Si–H stretches of bromo(methyl)silane with 3 quanta

In bromo(methyl)silane (SMILES C[SiH2]Br), take 2 Si–H bonds that share their Si atom, namely those of the SiH₂ group, and no other motion. With Δrᵢ a bond's extension and Morse parameters a = 1.48 Å⁻¹, let xᵢ = aᵢΔrᵢ ∈ ℝ, pᵢ = −i∂/∂xᵢ and yᵢ = 1 − exp(−xᵢ). Masses, angles and B3LYP/def2-SVP force constants, rounded, give in cm⁻¹

H = 38(p₁² + p₂²) − 0.88p₁p₂ + 33100(y₁² + y₂²) + 620y₁y₂.

With eigenvalues E₀ ≤ E₁ ≤ … counted by multiplicity, enclose the cluster E₆ to E₉, in which the bonds share 3 quanta. All claims are about this model, not about experiment.

Bounds, including derived ones and the highest Ritz value, are rounded outwards (lower ones down, upper ones up), and the fraction paid for each cross term is rounded up. Percentages come from the printed numbers.

Uncoupled, the Morse levels are 2243.034(v + ½) − 38(v + ½)². In products of those states the cluster's diagonal energies are 8498.4 for |30⟩, |03⟩; 8651.8 for |21⟩, |12⟩. Moving one quantum gives elements such as ⟨30|H|21⟩ = −3.9 and ⟨21|H|12⟩ = −4.5; for harmonic bonds 1 and 2 with a single quantum it would be −0.44·29.51 + 310/29.51 = −2.5, where 29.51 is √(33100/38). The eigenvalues of this block are the usual local-mode estimate, and are not bounds.

To count levels, pay for each cross term out of its two squares (2|ab| ≤ a² + b²). That leaves 0.988 of the pᵢ² terms and 0.99 of the yᵢ² terms, so H is at least a sum of Morse oscillators with levels 2218.359(v + ½) − 37.544(v + ½)². It gives E₆ ≥ 8404.1, which is 93.7 too low. But it has just 10 states with at most 3 quanta, and the lowest of the others, |04⟩, proves E₁₀ ≥ 10322.1.

That is 1665 above the highest Ritz value in those 10 products, 8656.61, so Temple's inequality, with that Ritz vector's variance, gives E₉ ≥ 8654.81. For the other levels it would divide by spacings inside the cluster. Lehmann's method needs only the outer gap: if (H − λ)(H − 10322.1) is negative on a j-dimensional space, then E_(10−j) > λ. The table gives the distance between Lehmann's and Ritz's bounds before rounding (but with their floating-point margins), for three levels and for the widest in the cluster, which is also given relative to the cluster's spread of 158.

quanta in the basis | functions | E₀ | E₆ | E₉ | widest | widest/spread | time
≤ 3 | 10 | 0.00028 | 1.1 | 1.8 | 1.8 | 1.1% | 20 ms
≤ 5 | 21 | 1.7×10⁻⁶ | 0.13 | 0.13 | 0.30 | 0.19% | 20 ms
≤ 7 | 36 | 7.0×10⁻⁸ | 0.0019 | 0.0015 | 0.0030 | 0.0019% | 40 ms
≤ 9 | 55 | 6.5×10⁻⁸ | 4.2×10⁻⁵ | 3.3×10⁻⁵ | 4.4×10⁻⁵ | 2.8×10⁻⁵% | 40 ms

The best enclosures are 2224.08971 ≤ E₀ ≤ 2224.08972 and the following. The last column is the Ritz state's weight on products with all quanta in one bond, uncertified.

level | enclosure | block's eigenvalue | which is | weight
E₆ | [8497.78044, 8497.78050] | 8498.269 | too high | 1.00
E₇ | [8497.80808, 8497.80813] | 8498.296 | too high | 1.00
E₈ | [8646.96248, 8646.96253] | 8647.447 | too high | 0.0007
E₉ | [8655.88685, 8655.88690] | 8656.356 | too high | 0.0006

The same calculation encloses the lower clusters. The lowest 2 levels of a cluster span [4.7162, 4.7163] with 1 quantum, [0.43398, 0.43400] with 2 and [0.02758, 0.02769] with 3. So for these Si–H bonds the span provably shrinks from 1 to 3 quanta.

Gaps and ratios use the printed bounds unless stated. Intermediate decimals and uncertified values are each rounded from full precision.